A two-dimensional donor with Rashba and Dresselhaus couplings

In effective atomic units, H = ½p² + 0.45σ_xp_y − 0.05σ_yp_x − 1/r, with Pauli matrices σ. The Rashba and Dresselhaus constants are 0.25 and 0.2, with x along [110]. Enclose E, the lowest level with J_z = L_z + σ_z/2 ≡ 1/2 mod 2, in the 2D continuum.

Bounds are rounded outwards (lower ones down, upper ones up), and each ε up to which W ≥ 0 is proved is rounded down. Gaps and percentages come from the printed numbers.

Without the attraction, H₀ has the lowest band ½p² − √((0.45p_y)² + (0.05p_x)²). Its minimum is at |p| = 0.45, where the energy is E₀ = −0.45²/2 = −0.10125.

Absorbing the coupling into a matrix gauge field costs at most (0.0025 + 0.2025)/2, so the diamagnetic inequality gives E ≥ −2 − 0.1025 = −2.1025. Giving 0.405p² to the attraction puts its lowest level in this sector, n = 1/2, at −2/0.81. Then the band of H₀ − 0.405p² starts at −0.45²/0.38 = −81/152. Together, E ≥ −3.003. From above, the trial function e^(−λr) with n, m, spin = 1/2, 0, ↑ has ⟨H⟩ = 0.5λ² − 2λ, and λ = 2 gives E ≤ −2.

To prove E ≥ ε, show that H − ε has no negative eigenvalue. For a share t of the kinetic energy, write H − ε = [t(p² + λ²)/2 − 1/r] + W. The bracket is diagonal in the Sturmians, which are Coulomb functions with the common exponent λ and ⟨1/r⟩ = 1. Its entries are tλn − 1, with n = radial nodes + |m| + ½, so only the first few are negative. If W ≥ 0, then W ≥ WP(PWP)⁻¹PW for any projector P (Aronszajn), and with P on a few Sturmians that leaves a finite matrix. For one function φ, with w = ⟨s, Wφ⟩ on each Sturmian s, the determinant changes sign, so that one negative eigenvalue is lifted, if ⟨φ, Wφ⟩ + Σw²/(tλn − 1) < 0. Sturmians left out of a table have w = 0.

Take t = 0.8, λ = 2 and ε = −2.13. Then the band of H₀ − 0.4p² starts at −0.45²/0.4 = −0.50625. That is at least ε + tλ²/2 = −0.53, so W ≥ 0. For the single Sturmian φ with n, m, spin = 1/2, 0, ↑,
  Wφ = [0.2/r + 0.13 + 0.45σ_xp_y − 0.05σ_yp_x]φ.
The table has each operator's element between s and φ at λ = 1. By scaling, w is their sum with the weights 0.13/2 = 0.065, 0.45 and −0.05, plus 0.2 for s = φ.
s (n, m, spin) | overlap | σ_xp_y | σ_yp_x | w | tλn − 1 | w²/(tλn − 1)
1/2, 0, ↑ | 1/2 | 0 | 0 | 0.2325 | −0.2 | −0.2703
3/2, 0, ↑ | −1/2 | 0 | 0 | −0.03250 | 1.4 | 7.5e-4
3/2, 1, ↓ | 0 | √2/4 | −√2/4 | 0.1768 | 1.4 | 0.02233
3/2, −1, ↓ | 0 | −√2/4 | −√2/4 | −0.1414 | 1.4 | 0.01428
The last column and ⟨φ, Wφ⟩ = 0.2325 add up to −4.4e-4 < 0. That lifts the bracket's only negative entry, so E ≥ −2.13.

A mixture φ = Σ c·s does better, at t = 0.59, λ = 2.5 and ε = −2.11. Then the band of H₀ − 0.295p² starts at −0.45²/0.82 = −81/328. That covers ε + tλ²/2 = −0.26625. With ⟨X⟩ for ⟨s, Xφ⟩ at λ = 2.5,
  w = ⟨s, Wφ⟩ = 1.025·n·c − 1.015⟨1⟩ + 0.45⟨σ_xp_y⟩ − 0.05⟨σ_yp_x⟩.
s (n, m, spin) | c | ⟨1⟩ | ⟨σ_xp_y⟩ | ⟨σ_yp_x⟩ | w | tλn − 1 | w²/(tλn − 1)
1/2, 0, ↑ | 15 | 3.200 | −0.7071 | 0 | 4.121 | −0.2625 | −64.70
3/2, 0, ↑ | −1 | −3.600 | 0 | 0 | 2.117 | 1.2125 | 3.696
3/2, 1, ↓ | −1 | −0.6000 | 5.303 | −5.303 | 1.723 | 1.2125 | 2.448
3/2, −1, ↓ | 1 | 0.6000 | −5.303 | −5.303 | −1.193 | 1.2125 | 1.174
5/2, 0, ↑ | 0 | 0.4000 | 0.7071 | 0 | −0.08781 | 2.6875 | 0.0029
5/2, 1, ↓ | 0 | 0.3464 | −0.6124 | 0.6124 | −0.6578 | 2.6875 | 0.16
5/2, −1, ↓ | 0 | −0.3464 | 0.6124 | 0.6124 | 0.5966 | 2.6875 | 0.13
5/2, 2, ↑ | 0 | 0 | −0.8660 | −0.8660 | −0.3464 | 2.6875 | 0.045
5/2, −2, ↑ | 0 | 0 | −0.8660 | 0.8660 | −0.4330 | 2.6875 | 0.070
Here Σ cw = 56.78 and the last column sums to −56.97. Their total is negative, so E ≥ −2.11.

Now P takes all Sturmians with n ≤ N. The upper bound is Rayleigh–Ritz's in the same shells, with its own λ, and both are checked in interval arithmetic.
N | functions | λ | t | lower | upper | gap/binding | seconds, given λ
1/2 | 1 | 2.1 | 0.76 | −2.130 | −2.00 | 0.065 | 0.007
3/2 | 4 | 2.1 | 0.76 | −2.10286 | −2.1000 | 0.0014 | 0.008
5/2 | 9 | 2.1 | 0.76 | −2.1024185 | −2.102365 | 2.7e-5 | 0.008
9/2 | 25 | 2.1 | 0.76 | −2.102411170 | −2.102411156 | 7.0e-9 | 0.009
The binding energy obeys 2.001161156 ≤ E₀ − E ≤ 2.001161170, and relative gaps use its lower end. The earlier lower bounds fall short of the best upper one by 0.0044% (diamagnetic inequality), 45% (shared kinetic energy), 1.4% (one-function projection) and 0.38% (mixture).

Perturbation theory from −2 adds −0.1025 (|m| = 1) at second order. Its total, −2.1025000, is below the best lower bound by 0.0044% of the binding energy.

At N = 5/2 and λ = 2.1, a small t leaves more Sturmians with tλn < 1, and a large t makes W ≥ 0 fail sooner:
t | 1/(tλ) | W ≥ 0 is proved up to ε = | lower
0.08 | 5.95 | −0.287 | none found
0.2 | 2.38 | −0.568 | −2.10295
0.4 | 1.19 | −1.051 | −2.102503
0.76 | 0.627 | −2.098 | −2.1024185
0.88 | 0.541 | −2.785 | −2.785

The best Ritz function's moments (uncertified), with the first trial's in brackets, are ⟨1/r⟩ ≈ 4.00 (4.00), ⟨r⟩ ≈ 0.500 (0.500), ⟨σ_xp_y⟩ ≈ −0.450 (0) and ⟨σ_yp_x⟩ ≈ 0.0464 (0). The weights of abs(m) = 0, 1 and 2 are 0.9634, 0.0360 and 5.4e-4.

Varying a factor on the coupling:
factor | E₀ | binding at least | at most
0.3 | −0.009113 | 2.0001 | 2.0002
0.7 | −0.04961 | 2.0005 | 2.0006
1 | −0.10125 | 2.0011 | 2.0012
1.4 | −0.1985 | 2.0021 | 2.0022